Bounding an observable with 2-RDM conditions: 6 electrons in 5 orbitals of fluoroacetylene with its C1–H bond stretched to 1.70 Å

Fluoroacetylene (C₂HF, SMILES C#CF, with its heavy atoms numbered from the left), with its C1–H bond stretched from 1.05 to 1.70 Å. Bond lengths in Å: C1–C2 1.19. We keep 6 electrons in 5 atom-centred combinations of RHF/6-31G* orbitals, and freeze the other 16. They are 1 = p(F), 2 = sp(C1→H), 3 = s(H), 4 = p(C1), 5 = p(C2).

H = Σ h_pq E_pq + ½ Σ (pq|rs)(E_pq E_rs − δ_qr E_ps), where E_pq = a_p†a_q + b_p†b_q, and a and b annihilate up and down electrons. Our bounds are for this finite model, defined by these rounded integrals, with h_pq = h_qp, (pq|rs) = (qp|rs) = (rs|pq) and all others zero. All energies are in millihartree.
h11 = −2466, h22 = −2194, h33 = −1558, h44 = −1998, h55 = −1983, h14 = 13, h15 = −116, h23 = −144, h45 = −154
(11|11) = 930, (11|22) = 183, (11|33) = 126, (11|44) = 207, (11|55) = 366, (22|22) = 720, (22|33) = 373, (22|44) = 579, (22|55) = 307, (33|33) = 714, (33|44) = 287, (33|55) = 178, (44|44) = 630, (44|55) = 365, (55|55) = 655
(14|14) = 1, (15|15) = 4, (23|23) = 8, (24|24) = 73, (25|25) = 5, (34|34) = 2, (45|45) = 7
(11|14) = 10, (11|15) = −9, (11|23) = −2, (11|45) = −11, (22|14) = 7, (22|15) = −7, (22|23) = −12, (22|45) = −18, (33|14) = 2, (33|15) = −2, (33|23) = −11, (33|45) = −6, (44|14) = 5, (44|15) = −8, (44|23) = −15, (44|45) = −6, (55|14) = −3, (55|15) = −4, (55|23) = −5, (55|45) = −7
(12|24) = 2, (12|25) = −1, (14|15) = −1, (14|45) = −1, (15|45) = −1, (23|45) = 1, (24|25) = −12, (24|35) = 1

We want two-sided bounds on A = n2, the number of electrons in sp(C1→H), in the lowest singlet. Which conditions matter for it? The variational 2-RDM (two-electron reduced density matrix) lower bound, or bootstrap, is a semidefinite program. Its unknowns are the one- and two-body moments (expectation values), and it minimizes ⟨H⟩ under conditions that the true state meets. The moments that it finds, the minimizer, need not be those of any state. They can be taken real, and averaged over spin rotations and the changes of orbitals' signs that leave H unchanged. We start with the sum rules ⟨N⟩ = 6, ⟨E_pq N⟩ = 6⟨E_pq⟩ and ⟨S²⟩ = 0, and with ⟨O†O⟩ ≥ 0 for every O that removes two electrons (the P condition), adds two (Q) or moves one (G). To bound A, we minimize ⟨A⟩ or ⟨−A⟩ instead, with the ceiling ⟨H⟩ ≤ −8478.71, which is just above the energy of the trial state. At each step we try further conditions, going on to larger ones, up to a limit, if none gains much. We shortlist them by their results, and from that list keep the cheapest that narrows the range at least two thirds as much as the best. Tables also give the gain in the energy bound.

For orbital 1, say, α1 = a1†a1, β1 = b1†b1, α1′ = 1 − α1, n1 = E11, m1 = 2 − n1, q1 = n1 − 1, S1 is its spin, and s1 projects on single occupation. A configuration lists the number of electrons in each orbital. We compare with a trial state, here the lowest singlet eigenvector, at −8478.719. Its main configurations, with their weights rounded down, are 21111 42.6%, 22011 14.4%, 21120 12.2%, 21102 9.4%, 20211 5.0%, 22002 4.2%. Numbers are computed in floating point unless they are called proved. Proved bounds are rounded outwards. Unproved energies and gains can be off by 1 in their last digit, as we round them so that they add up. Working uses the printed numbers, an expectation value given without working uses the unrounded moments, and a 0 may be a small number rounded.

The trial state has ⟨A⟩ = 1.1486. Adding λA to H, made Hermitian, would change its energy by λ⟨A⟩ − ½χλ² to second order, with χ = 1.12 per hartree. So actual states with a small extra energy g can shift ⟨A⟩ by about √(2χg). P, Q and G bound the energy by −8481.646, which is g = 2.936 below the ceiling, and that suggests a range of ±0.0811. Diagonalizing H + λA for all λ shows that actual singlet states within that g shift it by −0.0804 and +0.0822 at most.

Step 1. The range is 1.0699 to 1.2313, a width of 0.1614. We always look at the end that is further from the trial state's value. Here that is the upper end, the minimizer of ⟨−A⟩. We show a few of the moments, rounded, in units of 10⁻⁴. We mostly pick ones that differ a lot from the trial state's, or that A or a test below depends on.
moment | meaning | trial state | minimizer
n2 | electrons in sp(C1→H) | 11486 | 12313
q2 | excess electrons in sp(C1→H) | 1486 | 2313
q3 | excess electrons in s(H) | −1490 | −2307
s2 | sp(C1→H) singly occupied | 6836 | 6482
q2q3 | excess electrons in sp(C1→H) times excess electrons in s(H) | −3158 | −3511
E32m2 | an electron from sp(C1→H) to s(H), times holes in sp(C1→H) | 3360 | 2770
E42E52 | electrons from sp(C1→H) to p(C1) and from sp(C1→H) to p(C2) | 57 | 335
Against the trial state, the minimizer changes the terms of H that move no electrons by −3.32. Among the others, it saves most on moving two electrons from sp(C1→H) to p(C1) and p(C2) (−0.67).

In the first two steps we search separately for broken equations ⟨[H, E_pq]⟩ = 0, and may reserve a numbered test for one of them, even if other kinds of test promise more. To find the other numbered tests, we scan thousands of simple inequalities at the minimizer, and pick a few that it breaks, favouring short ones with a large estimated gain.

(1) An eigenstate's energy doesn't change to first order when sp(C1→H) is rotated into s(H), so ⟨[H, E32]⟩ = 0. We write out the commutator's largest terms, with the moments as plain numbers, and add the others last.
⟨[H, E32]⟩ = ⟨−230 E32 + 331 E32m2 + 325 E32n3 − 179.5 q2 + 179.5 q3 − 71 E42E34 − 292 E32q4 + …⟩ = −230(0.8894) + 331(0.277) + 325(0.2773) − 179.5(0.2313) + 179.5(−0.2307) − 71(−0.443) − 292(0.037) + 21.82 ≈ −63.21, which is impossible.

Erdahl's T2 condition is ⟨O†O + OO†⟩ ≥ 0 for any sum O of products of a creator followed by two annihilators. The three-body terms cancel.
(2) This tests the spins and occupations of sp(C1→H), s(H) and p(C1) with the T2 operators u = b2†a2a3 and v = b4†a3a4, writing (u,v) for ⟨u†v + vu†⟩.
(u,u) = ⟨α2β2′α3 + α2′β2α3′⟩ = ⟨β2 − α2β2 + α2α3 − β2α3⟩ = 6156 − 2915 + 4 − 3243 = 2
(v,v) = ⟨α3α4β4′ + α3′α4′β4⟩ = ⟨β4 + α3α4 − α3β4 − α4β4⟩ = 5177 + 1933 − 2194 − 1857 = 3059
(u,v) = ⟨a2†b4†b2a4⟩ = −259
For O = 12u + v, (O,O) = 144(2) + 3059 + 24(−259) = −2869, which is impossible. The trial state gives 1449.

T1 is like T2, but for products of three annihilators.
(3) This tests the amplitude for moving two electrons from sp(C1→H) and s(H) to p(C2) with the T1 operators u = a2a3b3 and v = a3a5b5.
(u,u) = ⟨α2α3β3 + α2′α3′β3′⟩ = ⟨1 − α2 − α3 − β3 + α2α3 + α2β3 + α3β3⟩ = 10000 − 6156 − 3847 − 3847 + 4 + 3243 + 601 = −2, which is already impossible
(v,v) = ⟨α3α5β5 + α3′α5′β5′⟩ = ⟨1 − α3 − α5 − β5 + α3α5 + α3β5 + α5β5⟩ = 10000 − 3847 − 5103 − 5103 + 2019 + 1776 + 1845 = 1587
(u,v) = ⟨−a5†b5†b3a2⟩ = 168
For O = 14u − v, (O,O) = 196(−2) + 1587 − 28(168) = −3509, which is impossible. The trial state gives 1544.

Braces limit O to some orbitals. Three sets in braces give the orbitals for each of O's three factors. The Brillouin conditions are ⟨[H, E_pq]⟩ = 0, which holds in any eigenstate.
A condition's cost is its number of Lagrange multipliers: one for an equation or inequality, and r(r + 1)/2 for each spin block with r rows, which makes 1000 for P, Q and G.
To search for good orbitals for a type of condition, we estimate the gains of many choices for the end that we look at, solve with up to three of the most promising, and list the best for that end. Other candidates may just take the orbitals of a numbered test. In all we solve with 12 conditions, and list 8.
condition | cost | energy gain | least ⟨A⟩ | greatest ⟨A⟩ | width
(3) alone | 1 | 0.400 | 1.0741 | 1.2247 | 0.1506
(1) alone | 1 | 0.000 | 1.1257 | 1.1755 | 0.0498
(3) with any coefficients | 3 | 0.515 | 1.0757 | 1.2230 | 0.1473
Brillouin conditions | 10 | 0.000 | 1.1282 | 1.1722 | 0.0440
T1 on {3}{2,3}{2,4} | 16 | 0.811 | 1.0809 | 1.2188 | 0.1379
T1 on {2,3,4} | 37 | 0.935 | 1.0830 | 1.2170 | 0.1340
T2 on {2,4}†{3}{2,4} | 46 | 0.539 | 1.0791 | 1.2258 | 0.1467
T2 on {1,4,5}†{3}{2,3} | 51 | 1.592 | 1.0966 | 1.2076 | 0.1110
The Brillouin conditions close 0% of the energy gap, but 73% of the range. We keep (1) alone.

Step 2. We look at the upper end, the minimizer of ⟨−A⟩.
moment | meaning | trial state | minimizer
n2 | electrons in sp(C1→H) | 11486 | 11755
q4 | excess electrons in p(C1) | 532 | 17
q5 | excess electrons in p(C2) | 55 | 443
q2q3 | excess electrons in sp(C1→H) times excess electrons in s(H) | −3158 | −3507
E32 | an electron from sp(C1→H) to s(H) | 8964 | 9142

(4) An eigenstate's energy doesn't change to first order when p(C2) is rotated into p(C1), so ⟨[H, E45]⟩ = 0.
⟨[H, E45]⟩ = ⟨302 E54 − 276 E54n5 − 251 E54m4 + 272 E54q2 + 68 E24E52 + 136 E41 + 109 E54q3 + …⟩ = 302(0.9098) − 276(0.4745) − 251(0.4531) + 272(0.1637) + 68(−0.5323) + 136(−0.2174) + 109(−0.1592) + (−20.27) ≈ −28.79, which is impossible.

(5) X = α2 + α3 + β3 − 1 takes integer values, so X(X − 1) ≥ 0.
⟨½X(X − 1)⟩ = ⟨1 − α2 − α3 − β3 + α2α3 + α2β3 + α3β3⟩ = 10000 − 5877 − 4164 − 4164 + 42 + 3246 + 908 = −9, which is impossible. The trial state gives 2.7.

We can ask that a few orbitals have a positive reduced density matrix, with only the electron numbers and spins that the other orbitals can complete. Its higher moments are new unknowns, shared with any other condition on those orbitals.
We solve with 10 conditions, and list 7.
condition | cost | energy gain | least ⟨A⟩ | greatest ⟨A⟩ | width
(4) alone | 1 | 0.000 | 1.1279 | 1.1726 | 0.0447
Brillouin conditions | 10 | 0.000 | 1.1282 | 1.1722 | 0.0440
density matrix of {2,3} | 15 | 0.004 | 1.1257 | 1.1737 | 0.0480
density matrix of {1,2} | 15 | 0.000 | 1.1257 | 1.1755 | 0.0498
(5) for every choice of orbitals | 20 | 0.003 | 1.1257 | 1.1744 | 0.0487
T1 on {2}{3}{2,3,4,5} | 24 | 0.897 | 1.1280 | 1.1693 | 0.0413
T2 on {4,5}†{3}{2,3} | 24 | 1.243 | 1.1313 | 1.1727 | 0.0414
The Brillouin conditions close 0% of the energy gap, and 12% of the range. We keep the Brillouin conditions.

Step 3. We look at the upper end, the minimizer of ⟨−A⟩.
moment | meaning | trial state | minimizer
n2 | electrons in sp(C1→H) | 11486 | 11722
s2 | sp(C1→H) singly occupied | 6836 | 6400
q2q3 | excess electrons in sp(C1→H) times excess electrons in s(H) | −3158 | −3512
S2·S3 | spin correlation of sp(C1→H) and s(H) | −5083 | −4781
E32 | an electron from sp(C1→H) to s(H) | 8964 | 9151

(6) This tests the amplitude for moving two electrons from sp(C1→H) and s(H) to p(C2) with the T1 operators u = a2a3b3, v = a2b2a3 and w = a3a5b5.
(u,u) = ⟨α2α3β3 + α2′α3′β3′⟩ = ⟨1 − α2 − α3 − β3 + α2α3 + α2β3 + α3β3⟩ = −9, which is already impossible
(v,v) = ⟨α2β2α3 + α2′β2′α3′⟩ = ⟨1 − α2 − β2 − α3 + α2β2 + α2α3 + β2α3⟩ = 44
(w,w) = ⟨α3α5β5 + α3′α5′β5′⟩ = ⟨1 − α3 − α5 − β5 + α3α5 + α3β5 + α5β5⟩ = 1586
(u,v) = ⟨b3†b2 − b3†b2α2 − b3†b2α3⟩ = −23
(u,w) = ⟨−a5†b5†b3a2⟩ = 148
(v,w) = ⟨a5†b5†b2a2⟩ = −66
For O = 13u + 3v − w, (O,O) = 169(−9) + 9(44) + 1586 + 78(−23) − 26(148) − 6(−66) = −4785, which is impossible. The trial state gives 1738.

(7) X = q2 + q3, the electrons in sp(C1→H) and s(H) less 2, takes integer values, so X² ≥ X.
⟨X⟩ = ⟨q2 + q3⟩ = 1722 + (−1613) = 109
⟨X²⟩ = ⟨2 − s2 − s3 + 2 q2q3⟩ = 20000 − 6400 − 6507 + 2(−3512) = 69
⟨½X(X − 1)⟩ = ½(69) − ½(109) = −20, which is impossible. The trial state gives 7.

We solve with 12 conditions, and list 8.
condition | cost | energy gain | least ⟨A⟩ | greatest ⟨A⟩ | width
(7) alone | 1 | 0.002 | 1.1282 | 1.1716 | 0.0434
(6) with any coefficients | 6 | 0.522 | 1.1284 | 1.1685 | 0.0401
(7) for every choice of orbitals | 10 | 0.002 | 1.1282 | 1.1716 | 0.0434
T1 on {2,3,4} | 37 | 0.935 | 1.1309 | 1.1680 | 0.0371
T2 on {1,2} | 39 | 0.000 | 1.1282 | 1.1722 | 0.0440
T1 on {2}{2,3}{3,4,5} | 39 | 1.457 | 1.1335 | 1.1637 | 0.0302
T2 on {1,4,5}†{3}{2,3} | 51 | 1.592 | 1.1354 | 1.1677 | 0.0323
density matrix of {2,3,5} | 91 | 1.987 | 1.1362 | 1.1603 | 0.0241
We keep T1 on {2}{2,3}{3,4,5}.

Step 4. We look at the lower end, the minimizer of ⟨A⟩.
moment | meaning | trial state | minimizer
n2 | electrons in sp(C1→H) | 11486 | 11335
q4 | excess electrons in p(C1) | 532 | 554
s2 | sp(C1→H) singly occupied | 6836 | 7212
s3 | s(H) singly occupied | 6836 | 7212
E42² | a pair from sp(C1→H) to p(C1) | −82 | −179

(8) X = α4 + β4 + α5 + β5 − α1′ − 2 takes integer values, so X(X − 1) ≥ 0.
⟨½X(X − 1)⟩ = ⟨3 + 3 α1′ − 2 α4 − 2 β4 − 2 α5 − 2 β5 − α1′α4 − α1′β4 − α1′α5 − α1′β5 + α4β4 + α4α5 + β4α5 + α4β5 + β4β5 + α5β5⟩ = −3, which is impossible. The trial state gives 3.6.

(9) This tests the amplitude for moving two electrons from sp(C1→H) and s(H) to p(C1) and p(C2) with the T1 operators u = a2a3b3, v = a2a4b4 and w = a3b4a5.
(u,u) = ⟨α2α3β3 + α2′α3′β3′⟩ = ⟨1 − α2 − α3 − β3 + α2α3 + α2β3 + α3β3⟩ = 0
(v,v) = ⟨α2α4β4 + α2′α4′β4′⟩ = ⟨1 − α2 − α4 − β4 + α2α4 + α2β4 + α4β4⟩ = 1624
(w,w) = ⟨α3β4α5 + α3′β4′α5′⟩ = ⟨1 − α3 − β4 − α5 + α3β4 + α3α5 + β4α5⟩ = 3531
(u,v) = ⟨a4†b4†b3a3⟩ = −75
(u,w) = ⟨a5†b4†b3a2⟩ = 191
(v,w) = ⟨−a3†a5†a4a2⟩ = −1891
For O = 19u − v − w, (O,O) = 361(0) + 1624 + 3531 − 38(−75) − 38(191) + 2(−1891) = −3035, which is impossible. The trial state gives 319.

T2′ extends T2 by letting each of its two squares add its own single annihilators, on any of the same orbitals, to O. Doublet or quartet limits O to that spin. The stability condition is ⟨[O†, [H, O]]⟩ ≥ 0 for every combination O of the E_pq, which keeps N and S and so can't lower the energy.
We solve with 26 conditions, and list 10. From a long list like this one we also drop some at random, but never the best of all for that end.
condition | cost | energy gain | least ⟨A⟩ | greatest ⟨A⟩ | width
density matrix of {1,2} | 15 | 0.000 | 1.1335 | 1.1637 | 0.0302
T1 on {2,3,4} | 37 | 0.223 | 1.1350 | 1.1632 | 0.0282
T1 on {2,5}{3,4}{3,4} | 39 | 0.395 | 1.1361 | 1.1628 | 0.0267
density matrix of {1,4,5} | 91 | 0.038 | 1.1336 | 1.1635 | 0.0299
(9) for every choice of orbitals | 120 | 0.388 | 1.1361 | 1.1629 | 0.0268
T1 on {2,3,4,5} | 220 | 0.943 | 1.1395 | 1.1581 | 0.0186
quartet T2 on {2,3,4,5} | 300 | 0.948 | 1.1396 | 1.1578 | 0.0182
stability condition | 325 | 0.000 | 1.1335 | 1.1637 | 0.0302
density matrix of {2,3,4,5} | 475 | 1.426 | 1.1459 | 1.1514 | 0.0055
T2′ on {1,3,4,5}†{3}{2,3,5} | 501 | 0.460 | 1.1372 | 1.1629 | 0.0257
We keep the density matrix of {2,3,4,5}.

For comparison, we add whole conditions to P, Q and G in place of ours.
condition | cost | energy gap | width | width with the Brillouin conditions too
all of T1 | 875 | 0.209 | 0.0443 | 0.0113
all of T2′ | 10455 | 0.034 | 0.0198 | 0.0050

For the conditions that we kept, the Lagrange multipliers write A and −A as constants plus terms with nonnegative expectation values (sum-of-squares certificates, too long to print). Rounding them and the trial state, checking in exact arithmetic and rounding the result outwards proves 1.1458 ≤ ⟨A⟩ ≤ 1.1515.